Young-diagram inequalities for the SU(3) ladder with second-neighbour leg bonds

For each n ∈ ℤ, the sites aₙ and bₙ have three states (colours), P swaps two sites, and

H = Σₙ [2 [P(aₙ, aₙ₊₁) + P(bₙ, bₙ₊₁) + P(aₙ, bₙ)] + P(aₙ, aₙ₊₂) + P(bₙ, bₙ₊₂)].

Bound the ground-state energy per cell, e, in exact rationals.

Bounds are rounded outwards (lower ones down, upper ones up), but values after ≈ are rounded to the nearest. The gap and percentages come from the printed bounds.

Averaged over n, let x = ⟨P(aₙ, aₙ₊₁) + P(bₙ, bₙ₊₁)⟩/2, y = ⟨P(aₙ, bₙ)⟩ and z = ⟨P(aₙ, aₙ₊₂) + P(bₙ, bₙ₊₂)⟩/2, so that e = 4x + 2y + 2z. A block here is two groups of sites, with one coupling inside each and one between them. The sum P(A) of all swaps in a group equals Σ(column − row) over the boxes of its Young diagram, which has at most three rows and is written by row lengths. The swaps across are P(A; B) = P(A ∪ B) − P(A) − P(B), and α⊗β → γ gives the diagrams of A, B and A ∪ B. A block's lowest level, averaged over its images under the lattice's symmetries, is a linear inequality on the means, and a linear program combines these.

Single bonds give x ≥ −1, y ≥ −1 and z ≥ −1, so e ≥ −4 − 2 − 2 = −8. Such blocks of three gain nothing in x, y and z alone.

Blocks of four sites:
- P(a₁, b₂; b₁, a₂) is least for [11]⊗[2] → [211], at −2 + 1 − 1 = −2, tied with [2]⊗[11] → [211] and [2]⊗[2] → [22], so x + y ≥ −1 (the last optimum had −2).
- P(a₁, a₄; a₂, a₃) is least for [11]⊗[2] → [211], at −2 + 1 − 1 = −2, tied with [2]⊗[11] → [211] and [2]⊗[2] → [22], so x + z ≥ −1 (was −2).
Then e = 2(x + y) + 2(x + z) ≥ −2 − 2 = −4. An optimal point is x = −1/2, y = −1/2, z = −1/2. Such blocks of five gain nothing in x, y and z alone.

Blocks of up to six sites:
- P(a₁, a₂, b₃, a₄, a₅; a₃) is least for [32]⊗[1] → [321], at 0 − 2 = −2, tied with [41]⊗[1] → [411], so 2x + y + 2z ≥ −2 (was −5/2).
- 2P(a₁, a₃; a₂) − P(a₁, a₃) is least for [11]⊗[1] → [111], at 2(−3 + 1) − (−1) = −3, tied with [2]⊗[1] → [21], so 4x − z ≥ −3.
Then e = (8/9)(x + y) + (10/9)(2x + y + 2z) + (2/9)(4x − z) ≥ −8/9 − 20/9 − 2/3 = −34/9 ≈ −3.7778. An optimal point is x = −7/9, y = −2/9, z = −1/9.

All two-group blocks of up to six among nine consecutive sites (ordered a₁, b₁, a₂, …), with 9 unknowns, stay at −34/9.

From above, take products of antisymmetrized blocks. A swap is −1 inside one, and between blocks its mean is the chance of equal colours. Periods of 1, 2, 3 and 4 cells were searched.
- Single sites, repeated every three cells: give colour 1 to a₁, b₃, colour 2 to b₁, a₂ and colour 3 to b₂, a₃. Then x = 0, y = 0 and z = 0, so e ≤ 0.
- Pairs, repeated every three cells: antisymmetrize a₂a₃ in colours {1, 2} and b₂b₃ in colours {2, 3}; give colour 1 to b₁ and colour 3 to a₁. Then x = (4×0 − 2×1)/6 = −1/3, y = (0 + 2×1/4)/3 = 1/6 and z = (4×0 + 2×1/2)/6 = 1/6, so e ≤ −2/3 ≈ −0.6667.
- Up to three sites, repeated every three cells: antisymmetrize a₁a₂a₃ in a singlet and b₁b₂b₃ in a singlet. Then x = (−4×1 + 2×1/3)/6 = −5/9, y = 1/3 and z = (−2×1 + 4×1/3)/6 = −1/9, so e ≤ −16/9 ≈ −1.7778.

Numerically, weighted clusters of 9 sites certify e ≥ −3.357 (1 s), and a matrix-product state of bond dimension 32 certifies e ≤ −2.544 (4 s). The gap between the rational bounds −34/9 and −16/9 is 2.00, about 38% of the best upper bound's depth below the infinite-temperature energy of 8/3.

The matrix-product state has x = −0.562, y = −0.132 and z = −0.017 (uncertified).

With coupling J on the z bonds, e = 4x + 2y + 2Jz. Other blocks can then be used too:
- P(a₁, b₃; b₁, a₃) is least for [11]⊗[2] → [211], at −2 + 1 − 1 = −2, tied with [2]⊗[11] → [211] and [2]⊗[2] → [22], so y + z ≥ −1.

J | optimal x, y, z | e ≥
0 to 2 | −7/9, −2/9, −1/9 | −32/9 − (2/9)J
2 to 8 | 0, 0, −1 | −2J